Pairing of 34 active neutrons in orbits of a spherical Nilsson potential: quasi-spin bounds

Above a frozen core, the model keeps six levels (0i13/2, 1f5/2, 2p1/2, 1g9/2, 0i11/2, 0j15/2) at ε = 0, 0.7, 1.4, 4.7, 6.2, 6.5 MeV, with room for Ω = 7, 3, 1, 5, 6, 8 time-reversed pairs. All 34 neutrons are paired (seniority 0). With p_j pairs in level j, and S₊ = Σ S_j₊ creating a pair in any state,
H = 1.4 p₂ + 2.8 p₃ + 9.4 p₄ + 12.4 p₅ + 13 p₆ − G S₊S₋, G = 1 MeV.
Bound the lowest energy E in this sector.

Bounds are rounded outwards (lower ones down, upper ones up), and the terms that go into them to the safe side. Gaps come from the printed numbers, unless stated otherwise.

The levels are quasi-spins 7/2, 3/2, 1/2, 5/2, 3, 4, with S_j₊S_j₋ = p_j(Ω_j − p_j + 1). The Fermi sea p = (7, 3, 1, 5, 1, 0) gives E ≤ 66.4 − 1·(7·1 + 3·1 + 1·1 + 5·1 + 1·6) = 44.4. The total quasi-spin is ≤ 15, so its Casimir gives S₊S₋ ≤ 17·14 = 238 and E ≥ 66.4 − 1·238 = −171.6. The state φ that attains 238 fills each level to 17/30, and has energy (17/30)·232.4 − 238 ≤ −106.3.

Cauchy–Schwarz. Here the hole ordering S₊S₋ = S₋S₊ + 4 does better. With weights w = 0.2, 0.1, 0.06, 0.17, 0.2, 0.27 of sum 1, S₋S₊ ≤ Σ S_j₋S_j₊/w_j, so H ≥ Σ f_j(p_j) − 4 with convex f_j:
f₁ = −(1/0.2)(p + 1)(7 − p), increments −25.0, −15.0, −5.0, 5.0, 15.0, 25.0, 35.0
f₂ = 1.4 p − (1/0.1)(p + 1)(3 − p), increments −8.6, 11.4, 31.4
f₃ = 2.8 p − (1/0.06)(p + 1)(1 − p), increments 19.5
f₄ = 9.4 p − (1/0.17)(p + 1)(5 − p), increments −8.2, 3.5, 15.3, 27.0, 38.8
f₅ = 12.4 p − (1/0.2)(p + 1)(6 − p), increments −7.6, 2.4, 12.4, 22.4, 32.4, 42.4
f₆ = 13 p − (1/0.27)(p + 1)(8 − p), increments −9.2, −1.8, 5.6, 13.0, 20.4, 27.8, 35.2, 42.6
The 17 smallest increments end at 15.3 (next: 19.5) and give p = (5, 2, 0, 3, 3, 4), so E ≥ −60 − 27.2 − 16.67 − 18.86 − 22.8 − 22.08 − 4 ≥ −171.7.

Pair vibrations (RPA). Close the lowest three levels, with eleven pairs and energy 7. Let b = S_j₋/√Ω_j above and S_j₊/√Ω_j below. Then b†b is at most the number of excitations and [b, b†] ≤ 1, so Bogoliubov's sum of squares for true bosons, if stable, still bounds H from below. Give the bosons the coupling 0.15, and bound the other 0.85 of G by the Casimir. The modes solve
7/z + 3/(z − 1.4) + 1/(z − 2.8) + 5/(9.4 − z) + 6/(12.4 − z) + 8/(13 − z) = 1/0.15.
At z = 7.31 the left side is at most 0.958 + 0.508 + 0.222 + 2.393 + 1.179 + 1.406 < 1/0.15, so this chemical potential is stable, and the roots below that are ≤ 0.72, 2.28 and 3.74. Their shifts from the closed levels give the zero-point energy, and the six extra pairs count at the chemical potential, so E ≥ 7 + 6·7.31 − (0.72 − 0) − (2.28 − 1.4) − (3.74 − 2.8) − 0.85·238 ≥ −154.0.

Barta. No off-diagonal element of H is positive, so E is at least the least local energy Hψ/ψ of any ψ > 0. With the amplitude Π x_j^p_j on each placement of the 17 pairs, Hψ/ψ = Σ 2ε_j p_j − G[17 + (Σ p_j/x_j)(Σ (Ω_j − p_j) x_j)]. For x = 1, 0.988, 0.96, 0.765, 0.683, 0.668, the five lowest of the 1,891 fillings p and the highest are
(0, 0, 0, 3, 6, 8): 206.6 − 1·(17 + 24.6824·12.454) ≥ −117.80
(7, 0, 0, 0, 2, 8): 128.8 − 1·(17 + 21.90431·10.481) ≥ −117.78
(3, 0, 0, 0, 6, 8): 178.4 − 1·(17 + 23.7609·11.749) ≥ −117.77
(7, 3, 0, 0, 0, 7): 95.2 − 1·(17 + 20.516·9.551) ≥ −117.75
(7, 3, 1, 0, 0, 6): 85 − 1·(17 + 20.0602·9.259) ≥ −117.74
(0, 3, 1, 5, 6, 2): 154.4 − 1·(17 + 22.3929·11.008) ≥ −109.11
So E ≥ −117.80.

Two-level pieces. Write H as a sum of five pieces, each with one step of the spectrum and a share of G, so that E is at least the sum of their minima. With q pairs above level k, a piece is tridiagonal in q, for two quasi-spins that Perron–Frobenius makes maximal.
k | piece | quasi-spins | q | lowest ≥
1 | 1.4 q − 0.09 S₊S₋ | 7/2, 23/2 | 10 to 17 | −4.11
2 | 1.4 q − 0.11 S₊S₋ | 5, 10 | 7 to 17 | −11.30
3 | 6.6 q − 0.51 S₊S₋ | 11/2, 19/2 | 6 to 17 | −55.26
4 | 3 q − 0.25 S₊S₋ | 8, 7 | 1 to 14 | −37.99
5 | 0.6 q − 0.04 S₊S₋ | 11, 4 | 0 to 8 | −7.26
Piece 1 has diagonal (0.77, 1.45, 2.49, 3.89, 5.65, 7.77, 10.25, 13.09) and off-diagonal −0.09·(√1001, √1728, √2145, √2240, 45, √1536, √833). Shifted by 4.11, its pivots are 4.88, 3.90, 3.01, 2.23, 1.61, 1.71, 7.10, 16 > 0.
Summing all five, E ≥ −115.92.

The projected BCS state (S₁₊ + 0.96 S₂₊ + 0.91 S₃₊ + 0.73 S₄₊ + 0.66 S₅₊ + 0.65 S₆₊)¹⁷|0⟩/17! has a squared norm of about 31553, the t¹⁷ coefficient of (1 + t)⁷ (1 + 0.9216 t)³ (1 + 0.8281 t) (1 + 0.5329 t)⁵ (1 + 0.4356 t)⁶ (1 + 0.4225 t)⁸. It has ⟨p⟩ ≈ 4.85, 2.02, 0.650, 2.70, 2.93, 3.84 and, from unrounded values, Σ 2ε_j⟨p_j⟩ ≤ 116.3627 and ⟨S₊S₋⟩ ≥ 230.4109, so E ≤ 116.3627 − 1·230.4109 ≤ −114.048. Barta's least and greatest local energies Hψ/ψ for a converged ψ > 0 (1,891 components, 80 ms) give −114.053 ≤ E ≤ −114.052, with ⟨p⟩ ≈ 4.85, 2.02, 0.652, 2.71, 2.94, 3.83. That upper bound is a gain of 158.452 MeV on the sea, of which this projected state misses 0.0025%.

The column G = 1 gives the gap from each lower bound above to −114.052, as a share of that gain. The other two use their own gains, and retuned, unrounded bounds.
method | G = 0.25 | G = 1 | G = 4 | time
Casimir | 236% | 36% | 7.9% | <1 ms
Cauchy–Schwarz | 54% | 36% | 29% | 0.2 s
bosons | 126% | 25% | 5.7% | 0.2 s
Barta | 32% | 2.4% | 0.14% | 60 ms
two-level pieces | 31% | 1.2% | 0.058% | 0.1 s